A two-dimensional donor in a disc with a magnetic field and a Robin wall: local-energy bounds

In effective atomic units, H = ½(−i∇ + A)² − 1/r acts in the 2D continuum region r < 1, with ∂ψ/∂r = 0.25ψ at r = 1. The vector potential A_φ = r describes a uniform field B = 2. States go as e^(imφ). Bound E, the second level with m = 0, from both sides. Levels are counted within that sector.

Bounds are rounded outwards (lower ones down, upper ones up). Gaps come from the printed numbers.

Here ½(m/r + A_φ)² = ½r².

Put r = x and write the radial function as f(x). On 0 < x < 1,
  Hf = [−x f″ − f′ − (2 − x³)f]/(2x).
The boundary condition is f′(1) = (1/4)f(1). Any such f with one simple node and a bounded local energy e = Hf/f is the second eigenfunction of H − e, with eigenvalue 0, so E lies between the extremes of e. The node is put at x = 8/15. For e to stay finite, f needs f′(0) = −2f(0) (the cusp) and f″(8/15) = −(15/8)f′(8/15).

The simplest choice is f = 533888 − 1067776x − 307342x² + 987885x³ − 331875x⁴ = (8 − 15x)(66736 − 8342x − 54059x² + 22125x³). Then e = (420615 − 245882x + 22486x² − 8342x³ − 54059x⁴ + 22125x⁵)/(133472 − 16684x − 108118x² + 44250x³), which is least near x = 0.43 and greatest at x = 0, so 2.885 ≤ E ≤ 3.152.

Degree 6 allows:
  f = (8 − 15x)(4432 − 554x − 3189x² + 347x³ + 1088x⁴ − 360x⁵) = 35456 − 70912x − 17202x² + 50611x³ + 3499x⁴ − 19200x⁵ + 5400x⁶,
  f′ = −70912 − 34404x + 151833x² + 13996x³ − 96000x⁴ + 32400x⁵,
  f″ = −34404 + 303666x + 41988x² − 384000x³ + 162000x⁴,
  2x·Hf = 210632x − 421095x² − 121750x³ + 402090x⁴ − 173202x⁵ + 39811x⁶ + 3499x⁷ − 19200x⁸ + 5400x⁹,
  e = (26329 − 3270x − 21350x² + 10230x³ − 2469x⁴ + 347x⁵ + 1088x⁶ − 360x⁷)/(8864 − 1108x − 6378x² + 694x³ + 2176x⁴ − 720x⁵).
Expand both polynomials in x^j(1 − x)^(7 − j):
j | numerator | denominator | ratio
0 | 26329 | 8864 | 2.9703
1 | 181033 | 60940 | 2.9707
2 | 511939 | 173118 | 2.9572
3 | 775945 | 262424 | 2.9568
4 | 681066 | 229252 | 2.9708
5 | 344679 | 115716 | 2.9787
6 | 93228 | 31374 | 2.9715
7 | 10545 | 3528 | 2.9889
The denominators are positive, so f has no other zero and e is a weighted mean of the ratios. Rows 3 and 7, rounded outwards, prove 2.9568 ≤ E ≤ 2.9890.

The next level in the sector is Δ ≈ 16.8 higher. Polynomials that share a numerical solution's node, near x = 0.5331, are fitted to flatten e about its energy. Checked exactly, they give:
degree | lower | upper | gap/Δ | seconds
6 | 2.9719 | 2.9747 | 1.7e-4 | 0.01
8 | 2.973126 | 2.973212 | 5.1e-6 | 0.02
10 | 2.9731686 | 2.9731700 | 8.3e-8 | 0.02

At E ≈ 2.973 the eigenfunction's series begins 1 − 2x − 0.487x² + 1.43x³ + 0.0646x⁴ − 0.425x⁵, and f/35456 begins 1 − 2x − 0.485x² + 1.43x³ + 0.0987x⁴ − 0.542x⁵. The printed f of degree 6 has ⟨r⟩ ≈ 0.5649, against 0.5653 for the eigenfunction (both uncertified). Its bounds are 0.0019 Δ apart, while its mean energy is only 2.6e-7 Δ below E (from unrounded values). With the node held at 8/15, the fit of degree 10 gives only 2.963 ≤ E ≤ 2.982, a gap of 0.0011 Δ.

Local-energy bounds on the lowest level at five values of m:
m | lower | upper
1 | 1.202 | 1.203
0 | −2.552 | −2.551
−1 | −0.798 | −0.797
−2 | 1.259 | 1.260
−3 | 4.429 | 4.430
So E lies above the lowest levels of m = 1, 0, −1 and −2, and below every level of m = −3.